Four strictly correlated electrons in a Gaussian cloud with a dome-shaped core

In continuous three-dimensional space, four electrons have a density ρ that is the sum of a part ∝ (1 − r²/4)³ for r < 2, holding 1, and a part ∝ exp(−r²/25), holding 3. Pairs at distance d repel with w = exp(−d/5)/d. V is the least mean repulsion of any plan, a joint distribution of the 4 positions with density ρ.

Bounds on V are rounded outwards (lower ones down, upper ones up), and percentages come from the printed numbers unless stated otherwise.

A first bound uses only ∫r²ρ = 1·(12/11) + 3·37.5 = 2499/22. As Σ_{i<j} d² = 4Σ|r_i|² − |Σr_i|², the mean d² of the 6 pairs is at most (2/3)·(2499/22) ≈ 75.73, and since w is falling and convex in d², V is at least 6 times w at that d²: V ≥ 0.120.

Upper bounds. The mean number N(r) within r is 1, 2, … at r = 1.53, 4.43, 6.52. Cut ρ into 1600 thin shells of equal weight, deal them into 400 equally likely configurations, optimize each one's angles and rotate it at random. Placing electrons at N(r) = t, 1 + t, 2 + t, … for 0 < t < 1 gives V ≤ 0.28351, the zigzag t, 2 − t, 2 + t, 4 − t gives 0.25818, and annealing the deal gives 0.25683 (7 s).

Lower bounds. Suppose w ≥ g = u(r) + u(r′) + Σ_{l≤L} K_l(r, r′) P_l(cos θ) at all radii and mutual angles θ, where each kernel K_l is positive semidefinite. Summed over all pairs and self-pairs, its term is a sum of squared multipole moments, which average at least those of ρ (zero for l > 0). So V ≥ 3∫ρu + ½∬ρρK₀ − ½Σ∫ρK_l(r, r). A semidefinite program finds g in 18 radial splines, and interval arithmetic checks it everywhere, lowering it slightly where needed. Gaps to the best plan are relative to its repulsion:
L | unknowns | V ≥ | gap | time | g at r = r′ = 4.4
0 | 171 | 0.20984 | 18% | 5 s | 0.0196
1 | 342 | 0.25650 | 0.13% | 7 s | 0.0419 + 0.0268 cos θ
2 | 513 | no gain | 0.13% | 8 s | 0.0417 + 0.0265 cos θ
3 | 684 | no gain | 0.13% | 7 s | 0.0418 + 0.0266 cos θ
Terms of g under 0.00005 in size are left out.

So 0.25650 ≤ V ≤ 0.25683. What follows is uncertified. In the best plan, multipole fluctuations account for 47% of the unrounded gap (l = 0) and 6% (l = 1). The rest is any other l, w − g on the plan's pairs, and discretization.

The bound's derivative approximates the Kantorovich potential v = δV/δρ; a trap −v would balance the repulsion. The last three columns are averages over the best plan, for an electron at r and for the count within r:
r | N(r) | ρ | v − v(9.5) | outward force | distance to nearest neighbour | count's variance
0.66 | 0.20 | 0.14 | 0.359 | 0.033 | 4.4 | 0.16
1.1 | 0.64 | 0.071 | 0.339 | 0.054 | 3.9 | 0.23
1.5 | 0.99 | 0.020 | 0.310 | 0.096 | 3.1 | 0.01
3 | 1.39 | 0.0030 | 0.196 | 0.062 | 4.0 | 0.24
4 | 1.80 | 0.0023 | 0.141 | 0.049 | 4.5 | 0.17
4.8 | 2.18 | 0.0017 | 0.105 | 0.040 | 5.1 | 0.32
5.6 | 2.58 | 0.0012 | 0.0756 | 0.032 | 5.6 | 0.43
6.5 | 2.99 | 0.00080 | 0.0498 | 0.025 | 6.3 | 0.57
7.6 | 3.39 | 0.00043 | 0.0263 | 0.018 | 7.6 | 0.37
9.5 | 3.80 | 0.00012 | 0 | 0.010 | 8.8 | 0.16

How closely the rounded series for g follow w at r = r′ = 4.4:
θ | w | L = 1
15° | 0.6919 | 0.0678
30° | 0.2784 | 0.0651
45° | 0.1514 | 0.0609
60° | 0.0943 | 0.0553
75° | 0.0639 | 0.0488
90° | 0.0463 | 0.0419
105° | 0.0355 | 0.0350
120° | 0.0286 | 0.0285
150° | 0.0215 | 0.0187
180° | 0.0196 | 0.0151

Each program's dual is a relaxed pair distribution. In any plan 4 + 2⟨Σ_{i<j} P_l(cos θ)⟩ is a mean square, but these distributions need to keep it nonnegative only for l ≤ L:
l | L = 1 | plan
1 | 0.6 | 0.4
2 | 3 | 3
3 | 6 | 5
4 | 5 | 5
5 | 3 | 2.8
6 | 6 | 5

Some of the plan's configurations, as radii and angles from the outermost, with their repulsion before rounding:
5.9 at 0°, 4.8 at 117°, 4.8 at 116°, 0.51 at 77°: repulsion 0.261
6.3 at 0°, 6.2 at 126°, 3.4 at 112°, 0.78 at 74°: repulsion 0.258
11 at 0°, 4.4 at 128°, 3.5 at 117°, 0.97 at 20°: repulsion 0.243
9.4 at 0°, 5.5 at 138°, 2.7 at 105°, 1.2 at 57°: repulsion 0.250
7.8 at 0°, 7.6 at 167°, 1.8 at 96°, 1.4 at 83°: repulsion 0.273